3-state Potts model on the checkerboard lattice, with J₁, J₂, J₂′ and J₃

The infinite checkerboard lattice consists of the integer points (x, y) with x + y odd, with metric R² = x² + y². Only symmetries that also keep the grid of points with x and y both even count. Each site has one of 3 colours s, and H = Σ J δ(sᵢ, sⱼ), counting each pair once, with couplings labelled by symmetry class.

class | R² | example | pairs per site
1 | 2 | (1,0) to (0,1) | 2
2 | 4 | (−1,0) to (1,0) | 1
2′ | 4 | (0,1) to (2,1) | 1
3 | 8 | (−1,0) to (1,2) | 2

Bound the ground-state energy per site, E₀, for (J₁, J₂, J₂′, J₃) = (−10, 3, 4, 3), (5, 4, 4, 1), (−10, 9, 10, 1), (4, −1, 1, 1), (6, 3, −3, 1) and (8, −4, 5, 5).

With spatial averages P = ⟨δ(sᵢ, sⱼ)⟩, the energy per site is E = 2J₁P₁ + J₂P₂ + J₂′P₂′ + 2J₃P₃. An inequality that holds in every state of a small cluster can be averaged over all the cluster's symmetry images. That makes it a linear constraint on these moments in any configuration, periodic or not. Below, a, b, c, … are the values on a cluster's sites, in order, and brackets give the classes of their pairs. Each step adds a constraint that the last optimum violates, and minimizes E again. The steps were picked from a wider search, with the final certificate known.

For (−10, 3, 4, 3), E = −20P₁ + 3P₂ + 4P₂′ + 6P₃. Term by term, E ≥ −20 at the moments (P₁, P₂, P₂′, P₃) = (1, 0, 0, 0).
On the straight row a (0,−1), b (1,0), c (2,1) [ab, bc in class 1; ac in 3], weights 1, −1, 1 give ⟨Σ N²⟩ = 3 − 4P₁ + 2P₃ ≥ 1, or L₁ = 1 − 2P₁ + P₃ ≥ 0. Here N is the total weight of the sites of one colour, and 3 integers with a given sum have the least Σ N² when as equal as possible. It was −1 at the last optimum; now linear programming gives E ≥ −14 at (1, 0, 0, 1).
On the right triangle a (1,0), b (0,1), c (2,1) [ab, ac in 1; bc in 2′], weights −1, 1, 1 give ⟨Σ N²⟩ = 3 − 4P₁ + 2P₂′ ≥ 1, or L₂ = 1 − 2P₁ + P₂′ ≥ 0. It was −1; now E ≥ −10 at (1, 0, 1, 1).
On (−1,0), (1,0), (0,1) [ac, bc in 1; ab in 2], weights 1, 1, −1 give ⟨Σ N²⟩ = 3 − 4P₁ + 2P₂ ≥ 1, or L₃ = 1 − 2P₁ + P₂ ≥ 0. It was −1, but (1/2, 0, 0, 0) still reaches −10.
On a (−1,0), b (1,0), c (0,1), d (1,2) [ac, bc, cd in 1; ab in 2; bd in 2′; ad in 3], weights 1, 1, −1, 1 give ⟨Σ N²⟩ = 4 − 6P₁ + 2P₂ + 2P₂′ + 2P₃ ≥ 1+1, or L₄ = 1 − 3P₁ + P₂ + P₂′ + P₃ ≥ 0. It was −1/2; now E ≥ −9 at (2/3, 1/3, 1/3, 1/3).
On the centred square a (0,−1), b (2,−1), c (1,0), d (0,1), e (2,1) [ac, bc, cd, ce in 1; ad, be in 2; ab, de in 2′; ae, bd in 3], weights 1, 1, −2, 1, 1 give ⟨Σ N²⟩ = 8 − 16P₁ + 4P₂ + 4P₂′ + 4P₃ ≥ 1+1, or L₅ = 3 − 8P₁ + 2P₂ + 2P₂′ + 2P₃ ≥ 0. It was −1/3; now E ≥ −17/2 at (3/4, 1/2, 1/2, 1/2).
The certificate is E + 17/2 = 3L₁ + L₂ + (3/2)L₅, in which no term is negative. From above, a search of periodic cells suggests colour 1 where x − y ≡ 1, 3 mod 8; otherwise colour 2 (8-site cell). Per cell 12 of 16, 4 of 8, 4 of 8 and 8 of 16 pairs are alike, which matches the optimum, so E₀ = −17/2.
Relative to the ordering energy (a uniformly random configuration’s energy minus this one’s), −7/3 + 17/2 = 37/6, the gap went 186%, 89%, 24%, 24%, 8.1%, 0, and dropping one constraint reopens it to 32% (L₁), 8.1% (L₂) or 8.1% (L₅). For general couplings the multipliers are −J₁ − J₂ − J₂′ on L₁, −J₁ − J₂ − 2J₃ on L₂, −J₁ − J₂′ − 2J₃ on L₃ and (J₁ + J₂ + J₂′ + 2J₃)/2 on L₅. Varying J₂ alone, the proof holds for 0 ≤ J₂ ≤ 4. Below 0 the structure is beaten by colour 1 at (1,0), (3,0), (0,1), (0,3); otherwise colour 2, with periods (4,0), (0,4) (8-site 2×2 cell), with moments (1/2, 1, 0, 0). Above 4 it is beaten by colour 1 where 5x − y ≡ 1, 3, 7, 21 mod 24; colour 2 for 5, 9, 11, 15; otherwise colour 3 (24-site cell), with moments (1/2, 1/4, 1/4, 0).

For (5, 4, 4, 1), E = 10P₁ + 4P₂ + 4P₂′ + 2P₃. With L₁ to L₅, E ≥ 0 at (0, 0, 0, 0).
On the square a (1,0), b (0,1), c (2,1), d (1,2) [ab, ac, bd, cd in 1; ad, bc in 2′], unit weights give ⟨Σ N²⟩ = 4 + 8P₁ + 4P₂′ ≥ 4+1+1, or L₆ = −1 + 4P₁ + 2P₂′ ≥ 0. It was −1; now E ≥ 2 at (0, 0, 1/2, 0).
On the sites of L₄, unit weights give ⟨Σ N²⟩ = 4 + 6P₁ + 2P₂ + 2P₂′ + 2P₃ ≥ 4+1+1, or L₇ = −1 + 3P₁ + P₂ + P₂′ + P₃ ≥ 0. It was −1/2; now E ≥ 3 at (0, 0, 1/2, 1/2).
On the square a (0,−1), b (−1,0), c (1,0), d (0,1) [ab, ac, bd, cd in 1; ad, bc in 2], unit weights give ⟨Σ N²⟩ = 4 + 8P₁ + 4P₂ ≥ 4+1+1, or L₈ = −1 + 4P₁ + 2P₂ ≥ 0. It was −1, but (1/4, 0, 0, 1/4) still reaches 3.
On the square a (−1,0), b (1,0), c (−1,2), d (1,2) [ab, cd in 2; ac, bd in 2′; ad, bc in 3], unit weights give ⟨Σ N²⟩ = 4 + 4P₂ + 4P₂′ + 4P₃ ≥ 4+1+1, or L₉ = −1 + 2P₂ + 2P₂′ + 2P₃ ≥ 0. It was −1/2; now E ≥ 10/3 at (1/6, 1/6, 1/6, 1/6).
On the sites of L₅, unit weights give ⟨Σ N²⟩ = 5 + 8P₁ + 4P₂ + 4P₂′ + 4P₃ ≥ 4+4+1, or L₁₀ = −1 + 2P₁ + P₂ + P₂′ + P₃ ≥ 0. It was −1/6; now E ≥ 7/2 at (1/4, 0, 0, 1/2).
The certificate is E − 7/2 = L₆ + (1/2)L₈ + 2L₁₀ + P₂. Take colour 1 where 2x + y ≡ 0, 1 mod 6; colour 2 for 2, 3; otherwise colour 3 (6-site cell). Per cell 3 of 12, 0 of 6, 0 of 6 and 6 of 12 pairs are alike, which matches the optimum, so E₀ = 7/2.
Relative to the ordering energy, 20/3 − 7/2 = 19/6, the gap went 111%, 47%, 16%, 16%, 5.3%, 0, and dropping one constraint reopens it to 16% (L₆), 16% (L₈) or 5.3% (L₁₀). As P₁ = 1/4 + (1/4)L₈ − (1/2)P₂, any configuration within ε of E₀ has 1/4 − (1/2)ε ≤ P₁ ≤ 1/4 + (1/2)ε.

For (−10, 9, 10, 1), E = −20P₁ + 9P₂ + 10P₂′ + 2P₃. With L₁ to L₁₀, E ≥ −9 at (1/2, 0, 0, 1/2).
The certificate is E + 9 = 6L₂ + L₅ + 7P₂ + 2P₂′. Take colour 1 where x − y ≡ 0 mod 3; colour 2 for 2; otherwise colour 3 (6-site cell). Per cell 6 of 12, 0 of 6, 0 of 6 and 6 of 12 pairs are alike, which matches the optimum, so E₀ = −9.
For general couplings the multipliers are −J₁ − 4J₃ on L₂, J₃ on L₅, J₂ − 2J₃ on P₂ and J₁ + J₂′ + 2J₃ on P₂′. Varying J₃ alone, the proof holds for 0 ≤ J₃ ≤ 5/2.

For (4, −1, 1, 1), E = 8P₁ − P₂ + P₂′ + 2P₃. With L₁ to L₁₀, E ≥ −1/2 at (0, 1, 1/2, 0).
On (−1,0), (1,0), (1,2) [ab in 2; bc in 2′; ac in 3], weights 1, −1, 1 give ⟨Σ N²⟩ = 3 − 2P₂ − 2P₂′ + 2P₃ ≥ 1, or L₁₁ = 1 − P₂ − P₂′ + P₃ ≥ 0. It was −1/2; now E ≥ 0 at (0, 1/2, 1/2, 0).
The certificate is E = L₆ + L₁₁ + 4P₁ + P₃. Take colour 1 where y ≡ 0 mod 3; colour 2 for 1; otherwise colour 3 (6-site cell). Per cell 0 of 12, 3 of 6, 3 of 6 and 0 of 12 pairs are alike, which matches the optimum, so E₀ = 0.
Relative to the ordering energy, 10/3, the gap went 15%, 0, and dropping one constraint reopens it to 30% (L₆) or 15% (L₁₁). The simpler choice of colour 1 where y ≡ 0 mod 4; colour 2 for 2; otherwise colour 3 (4-site cell) has moments (0, 1, 1/2, 1/2), so the certificate's nonzero term is P₃ = 1/2, and it lies 1/2 above the lower bound.

For (6, 3, −3, 1), E = 12P₁ + 3P₂ − 3P₂′ + 2P₃. With L₁ to L₁₁, E ≥ −1/2 at (0, 1/2, 1, 1/2).
The certificate is E + 1/2 = (5/2)L₈ + 2L₁₁ + 2P₁ + (1 − P₂′). Take colour 1 where y ≡ 1 mod 4; colour 2 for 3; otherwise colour 3 (4-site cell). Per cell 0 of 8, 2 of 4, 4 of 4 and 4 of 8 pairs are alike, which matches the optimum, so E₀ = −1/2.
Relative to the ordering energy, 14/3 + 1/2 = 31/6, dropping one constraint reopens the gap to 48% (L₈) or 19% (L₁₁). For general couplings the multipliers are (J₂ + 2J₃)/2 on L₈, 2J₃ on L₁₁, 2J₁ − 2J₂ − 4J₃ on P₁ and −J₂′ − 2J₃ on (1 − P₂′). Varying J₂ alone, the proof holds for −2 ≤ J₂ ≤ 4. Below −2 the structure is beaten by colour 1 where x ≡ 1 mod 2; otherwise colour 2 (2-site cell), with moments (0, 1, 1, 1). Above 4 it is beaten by colour 1 at (1,0), (1,2); colour 2 at (0,1), (2,1); otherwise colour 3, with periods (4,0), (0,4) (8-site 2×2 cell), with moments (1/4, 0, 1, 0).

For (8, −4, 5, 5), E = 16P₁ − 4P₂ + 5P₂′ + 10P₃. With L₁ to L₁₁, E ≥ 0 at (1/4, 1, 0, 0).
The certificate is E = 4L₆ + 3L₁₁ + (1 − P₂) + 7P₃. Take colour 1 at (0,1), (0,3); colour 2 at (1,0), (3,0); otherwise colour 3, with periods (4,0), (0,4) (8-site 2×2 cell). Per cell 4 of 16, 8 of 8, 0 of 8 and 0 of 16 pairs are alike, which matches the optimum, so E₀ = 0.
Relative to the ordering energy, 9, dropping one constraint reopens the gap to 44% (L₆) or 17% (L₁₁). As P₂′ = −L₁₁ + (1 − P₂) + P₃, and P₂′ ≥ 0 always, any configuration within ε of E₀ has 0 ≤ P₂′ ≤ ε.

The searches whose results were kept took 0.2 s.